A band-filling lower bound for the Hubbard model on the hyperkagome lattice at n = 1

Spin-½ electrons move on an infinite three-dimensional lattice with sites A, B, C, D, E and F in each cell. Each cell's bonds, with the far end's cell offset in brackets, are A–B, A–C, A–D, B–C, B–E, C–F, D–B(1,0,0), D–E(1,0,0), E–C(0,1,0), E–F(0,1,0), F–A(0,0,1), F–D(0,0,1). Each site has four bonds.

  H = −Σ_bonds t T_ij + Σ_sites U d_i,

with T_ij = Σ_σ (c†_iσ c_jσ + h.c.), n_i = n_i↑ + n_i↓ and d_i = n_i↑ n_i↓. Here t = 1 and U = 5. There is n = 1 electron per site, and e is the ground-state energy per site. How well does Pauli's principle for the Hubbard operators bound e?

Bounds are rounded outwards (lower ones down, upper ones up). Gaps and percentages come from the printed numbers.

All sites are equivalent, so a ground state averaged over lattice symmetries and spin rotations has ⟨n_iσ⟩ = 1/2. Split c_σ into ξ_σ = c_σ(1 − n_−σ) and η_σ = c_σ n_−σ. Their mean anticommutators are 1/2 and 1/2, with no cross term. On a site Σ_σ η†η = 2d and ξ†η = 0, so for any μ and λ, H − μN is a quadratic form in (ξ, η). Each level ε of the hopping matrix gives it the block [[ε − μ, ε − λ], [ε − λ, ε − μ + 2.5]]. Since 0 ≤ A†A ≤ {A, A†} for any sum A of these operators, the matching block of occupations lies between 0 and diag(1/2, 1/2). Its least energy f is the sum of the negative eigenvalues of that diagonal matrix times the form's block. They solve E² − τE + D = 0, with τ the product's trace and D its determinant. With both spins,
  e ≥ μ + 2 avg f(ε),
where avg is the mean over the levels.

At wave vector k the levels solve ε⁶ − 12ε⁴ + (8 + 2 cos k₁ + 2 cos k₂ + 2 cos k₃ + 2 cos(k₁ + k₂ + k₃))ε³ + (30 − 6 cos k₁ − 6 cos k₂ − 6 cos k₃ − 2 cos(k₁ + k₂) − 2 cos(k₁ + k₃) − 2 cos(k₂ + k₃) − 6 cos(k₁ + k₂ + k₃))ε² − (24 − 8 cos(k₁ + k₂) − 8 cos(k₁ + k₃) − 8 cos(k₂ + k₃))ε − 8 + 8 cos k₁ + 8 cos k₂ + 8 cos k₃ − 8 cos(k₁ + k₂) − 8 cos(k₁ + k₃) − 8 cos(k₂ + k₃) + 8 cos(k₁ + k₂ + k₃) = 0. Let w sum the products of t over the walks of j steps from A to each site. By j:
    1: 1 on F(0,0,−1), B, C, D. Σw² = 4.
    2: 4 on A; 1 on D(−1,0,0), E(0,−1,−1), E(0,−1,0), C(0,0,−1), F(0,0,−1), B, C, D, E, F, B(1,0,0), E(1,0,0). Σw² = 28.
    3: 7 on 4 sites; 4 on A; 2 on 8 sites; 1 on 16 sites. Σw² = 260.
    4: 28 on A; 15 on 4 sites; 11 on 8 sites; 3 on 16 sites; 1 on 32 sites. Σw² = 2828.
    5: 65 on 4 sites; 60 on A; 32 on 8 sites; 16 on 16 sites; 4 on 32 sites; 2 on 10 sites; 1 on 44 sites. Σw² = 33384.
    6: 260 on A; 189 on 4 sites; 129 on 8 sites; 56 on 16 sites; 24 on 4 sites; 23 on 12 sites; 22 on 16 sites; 11 on 8 sites; 10 on A(−1,0,−1), A(1,0,1); 6 on 24 sites; 5 on 20 sites; 2 on 6 sites; 1 on 64 sites. Σw² = 412804.
The moment M_j = avg ε^j is (−1)^j w at the start, and M_2j = Σw². These and longer walks give M_1 = 0, M_2 = 4, M_3 = −4, M_4 = 28, M_5 = −60, M_6 = 260, M_7 = −756 and M_8 = 2828.

A site's |t| add up to 4, so x = ε/4 lies in [−1, 1], and any polynomial p(x) ≤ f there gives a bound. It suffices that p ≤ 0, p ≤ τ and p² − τp + D ≥ 0, which exact root isolation confirms. The mean of x^j is M_j/4^j, shown rounded where it is long.
  μ = 1.3, λ = 0: τ = ε − 0.05, D = −0.025ε − 0.39, p = −1.697x² + 2x − 0.78, and 1.3 + 2(−0.78 − 1.697 × 0.25) gives e ≥ −1.1085.
  μ = 1.5, λ = 0.4: τ = ε − 0.25, D = 0.075ε − 0.415, p = 0.206x⁴ − 0.637x³ − 1.915x² + 2.492x − 0.849, and 1.5 + 2(−0.849 − 1.915 × 0.25 − 0.637 × (−0.0625) + 0.206 × 0.10938) gives e ≥ −1.0309.
  μ = 1.5, λ = 0.3: τ = ε − 0.25, D = 0.025ε − 0.3975, p = −0.945x⁶ + 0.329x⁵ + 2.009x⁴ − 0.533x³ − 2.55x² + 2.38x − 0.789, and 1.5 + 2(−0.789 − 2.55 × 0.25 − 0.533 × (−0.0625) + 2.009 × 0.10938 + 0.329 × (−15/256) − 0.945 × 65/1024) gives e ≥ −1.0055.
For the last, with each entry rounded from its exact value:
ε | τ | D | roots | f | p
−4 | −4.250 | −0.498 | −4.364, 0.114 | −4.364 | −4.451
−3 | −3.250 | −0.473 | −3.389, 0.139 | −3.389 | −3.394
−2 | −2.250 | −0.448 | −2.434, 0.184 | −2.434 | −2.449
−1 | −1.250 | −0.423 | −1.527, 0.277 | −1.527 | −1.528
0 | −0.250 | −0.398 | −0.768, 0.518 | −0.768 | −0.789
1 | 0.750 | −0.373 | −0.341, 1.091 | −0.341 | −0.354
2 | 1.750 | −0.348 | −0.180, 1.930 | −0.180 | −0.182
3 | 2.750 | −0.323 | −0.113, 2.863 | −0.113 | −0.118
4 | 3.750 | −0.298 | −0.078, 3.828 | −0.078 | −0.099

Upper bounds come from trial states. Uncorrelated sites, filled at random so as to minimize just the on-site terms, have energy 0. A Hartree–Fock state (local spins up to 0.37, hardly any net spin) gives e ≤ −0.5761. Separate rods holding 19/24 of the bonds, in matrix-product states of bond dimension 120, give e ≤ −0.6123. A gap is the distance from a lower bound to −0.6123, relative to the energy 0.6123 gained over the uncorrelated sites.

Higher degrees use longer walks:
highest degree allowed | μ | λ | lower bound | gap | seconds
2 | 1.3 | 0 | −1.1085 | 81% | 0.1
4 | 1.5 | 0.4 | −1.0309 | 68% | 0.1
6 | 1.5 | 0.3 | −1.0055 | 64% | 0.2
8 | 1.63 | 0.35 | −0.9902 | 62% | 0.2
12 | 1.56 | 0.35 | −0.9893 | 62% | 0.6
16 | 1.62 | 0.35 | −0.9891 | 62% | 0.6
24 | 1.76 | 0.35 | −0.9891 | 62% | 3

Bounding the two parts of H separately gives −1.7575 for the free band (at degree 24) and 0 for the on-site term, a gap of 187%. The table's last row closes 67% of that. With λ = μ, so that no multiple of ξ†η = 0 is added to H − μ Σ c†c, degree 24 gives −1.3016 in place of −0.9891.

Anderson's bound instead spreads one cell of H − μN over equivalent terms of an operator h on the sites A000 D000 B100 E100 C110 F110, numbered from 1, and takes its lowest level over all particle numbers. Sites are named by position, so B100 is site B of cell (1,0,0). The best weights, at μ = 3.22, round to
  h = −0.27 T_12 − 1.27 T_23 − 2.56 T_24 − 2.43 T_34 − 4.52(T_45 + T_46)/2 − 0.95 T_56 + 0.04 d_1 + 4.72 d_2 + 3.8 d_3 + 14.85 d_4 + 6.59(d_5 + d_6)/2 + 0.04 n_1 − 3.18 n_2 − 2.61 n_3 − 9.01 n_4 − 4.56(n_5 + n_6)/2.
With 0, 1, 2, … electrons the lowest levels are about 0.00, −11.83, −19.26, −22.53, −25.17, −25.383, −25.425, −25.402, −25.03, −23.28, −21.02, −17.17, −8.64. The proved minimum gives e ≥ [−25.4251 + 3.22 × 6]/6 ≥ −1.0176. A separate certificate, not shown, has less rounded coefficients, and its own minimum over all particle numbers gives −1.0168.
Below, n varies, and new upper bounds are from mean-field states.
n | separate parts | degree 24 | cluster | upper bound
1/4 | −0.8502 | −0.8402 | −0.9557 | −0.7653
1/2 | −1.4421 | −1.3351 | −1.4720 | −1.1210
3/4 | −1.7546 | −1.3753 | −1.4819 | −1.0438
1 | −1.7575 | −0.9891 | −1.0168 | −0.6123
The cluster never beats the degree-24 bound here.

Result: −0.9891 ≤ e ≤ −0.6123, a gap of 62%. The lower bound comes from band filling at degree 16, by a separate certificate that is not shown. The best mean-field energy found, −0.5761, is too high by 0.0362 to 0.4130.